How a potential on C5 polarizes the rest of 2-furoic acid

2-Furoic acid, C₅H₄O₃, has the SMILES OC(=O)c1ccco1, whose order numbers its heavy atoms. It is held planar, with these (y, z) in Å: O1 (1.00, 2.32), C2 (−0.24, 1.76), O3 (−1.26, 2.41), C4 (−0.16, 0.30), C5 (0.90, −0.58), C6 (0.33, −1.88), C7 (−1.03, −1.70), O8 (−1.34, −0.39), H on O1 (0.86, 3.28). The other hydrogens lie on the outer bisectors, with C–H = 1.09 Å. Ĥ is the Coulomb Hamiltonian of 10 π electrons (48 more are frozen) in 8 orbitals: π₁² π₂² π₃² π₄² π₅² of Hartree–Fock (RHF) in cc-pVDZ, and the 3 virtual π combinations closest to the STO-3G space. Its rounded integrals define a finite-basis problem, not the continuum one. Energies are in Eh, with totals counted from E(RHF) = −416.276 Eh. The Fock levels are π₁ −0.664 (44% on O8), π₂ −0.617 (43% on O1), π₃ −0.483 (49% on O3), π₄ −0.414, π₅ −0.336 (36% on C4), π₆ 0.165, π₇ 0.296 (34% on C6) and π₈ 0.378 (27% on C4). Percentages are uncertified weights of orbitals on atoms and, below, of vectors in excitations i → a of the RHF determinant (only the largest are listed).

ψ is the lowest of 1176 ¹A′ states (in Cs), with energy E₀. Let O_b be the number of π electrons on atom b, in Löwdin-orthogonalized projections of the valence STO-3G functions. Adding −εO_a to Ĥ, where a is C5, changes ⟨O_b⟩ by εR_b to first order. Bound R_b, first when b is C2. Bounds are rounded outwards. Widths are taken from the printed bounds; other table entries, intermediate steps and diagnostics use unrounded values.

As an exception, the self-response's ratio to the uncoupled one comes from the printed numbers. Its range is rounded outwards.

R_b = 2⟨f|K⁻¹|g⟩, where K = Ĥ − E₀, and f and g are the parts of O_aψ and O_bψ orthogonal to ψ. An untimed diagonalization, then verified, supplies ψ and the gap in K ⪰ Δ for each symmetry in which f has a part:
symmetry | states | lowest state | Δ | f consists of | ‖f‖ | ‖g‖ | ⟨f, g⟩
¹A′ | 1175 | 28% π₅ → π₆ | 0.294 | 35% π₄ → π₈ and 25% π₄ → π₆ | 0.6013 | 0.6201 | 0.0025

For any x and y, with residuals r = f − Kx and s = g − Ky, J = ⟨f, y⟩ + ⟨x, s⟩ is off by ⟨r|K⁻¹|s⟩. As ‖2K⁻¹ − 1/Δ‖ ≤ 1/Δ, R_b lies in 2J + (⟨r, s⟩ ± ‖r‖‖s‖)/Δ (Barnsley–Robinson). With x = y = 0 this is (0.002537 ± 0.6013×0.6201)/0.294 ≈ [−1.26, 1.28]. Taking x = f/ω, with f's mean excitation energy ω = 0.512, and y likewise, gives 0.0140 + (0.001846 ± 0.1334×0.1314)/0.294 ≈ [−0.04, 0.08]. Later rows make J stationary in larger spaces: the span of O_cψ over all atoms c, or excitations of the determinant. Widths are relative to the uncertified R_b = 0.0208.
x and y | dimension | ms | 2J | centre shift | ± | R_b | relative width | R_a
x = y = 0 | 0 | 6 | 0 | 0.009 | 1.268 | [−1.26, 1.28] | 12200% | [0.00, 2.46]
x ∝ f, y ∝ g | 1 | 7 | 0.014 | 0.006 | 0.06 | [−0.04, 0.08] | 577% | [1.41, 1.54]
span of all O_cψ | 7 | 7 | 0.0222 | 0.0001 | 0.0496 | [−0.028, 0.072] | 481% | [1.433, 1.531]
singles | 15 | 12 | 0.018 | −0.006 | 0.504 | [−0.50, 0.52] | 4900% | [1.24, 2.23]
up to doubles | 135 | 11 | 0.021 | −0.002 | 0.382 | [−0.37, 0.41] | 3750% | [1.30, 2.10]
up to triples | 465 | 14 | 0.0202 | 0.0021 | 0.0358 | [−0.014, 0.059] | 351% | [1.472, 1.526]
up to quadruples | 900 | 33 | 0.021 | −0.0005 | 0.0121 | [0.008, 0.033] | 120% | [1.476, 1.501]
up to quintuples | 1125 | 50 | 0.020843 | 0.000041 | 0.000348 | [0.02053, 0.02124] | 3.4% | [1.47977, 1.48007]

The 7 vectors made from the correlated ψ give an interval 7.8 times narrower than the 135 excitations of the determinant.

For all atoms, beside the uncertified sum over uncoupled RHF orbitals:
b | bonds from C5 | ⟨f, g⟩ | uncoupled | x ∝ f, y ∝ g | span of all O_cψ | up to quintuples | first of all the trial spaces to fix the sign
C5 | 0 | 0.3616 | 1.471 | [1.41, 1.54] | [1.433, 1.531] | [1.47977, 1.48007] | x ∝ f, y ∝ g
C4 | 1 | −0.2153 | −0.888 | [−0.94, −0.77] | [−0.94, −0.80] | [−0.86447, −0.86406] | x ∝ f, y ∝ g
C6 | 1 | −0.1199 | −0.306 | [−0.503, −0.405] | [−0.497, −0.411] | [−0.45565, −0.45532] | x ∝ f, y ∝ g
C2 | 2 | 0.0025 | −0.034 | [−0.04, 0.08] | [−0.028, 0.072] | [0.02053, 0.02124] | up to quadruples
C7 | 2 | 0.0061 | 0.025 | [0.01, 0.16] | [0.03, 0.16] | [0.09714, 0.09757] | x ∝ f, y ∝ g
O8 | 2 | −0.0168 | −0.159 | [−0.17, −0.04] | [−0.16, −0.05] | [−0.11296, −0.11229] | x ∝ f, y ∝ g
O1 | 3 | −0.0050 | −0.018 | [−0.081, −0.007] | [−0.074, −0.020] | [−0.04707, −0.04657] | x ∝ f, y ∝ g
O3 | 3 | −0.0133 | −0.092 | [−0.19, −0.03] | [−0.170, −0.072] | [−0.11941, −0.11851] | x ∝ f, y ∝ g

Alternation of the sign with the number of bonds provably fails at O8. The uncoupled estimate has the wrong sign at C2. By the best bounds on R_a, the self-response is 1.00 to 1.01 times the uncoupled one.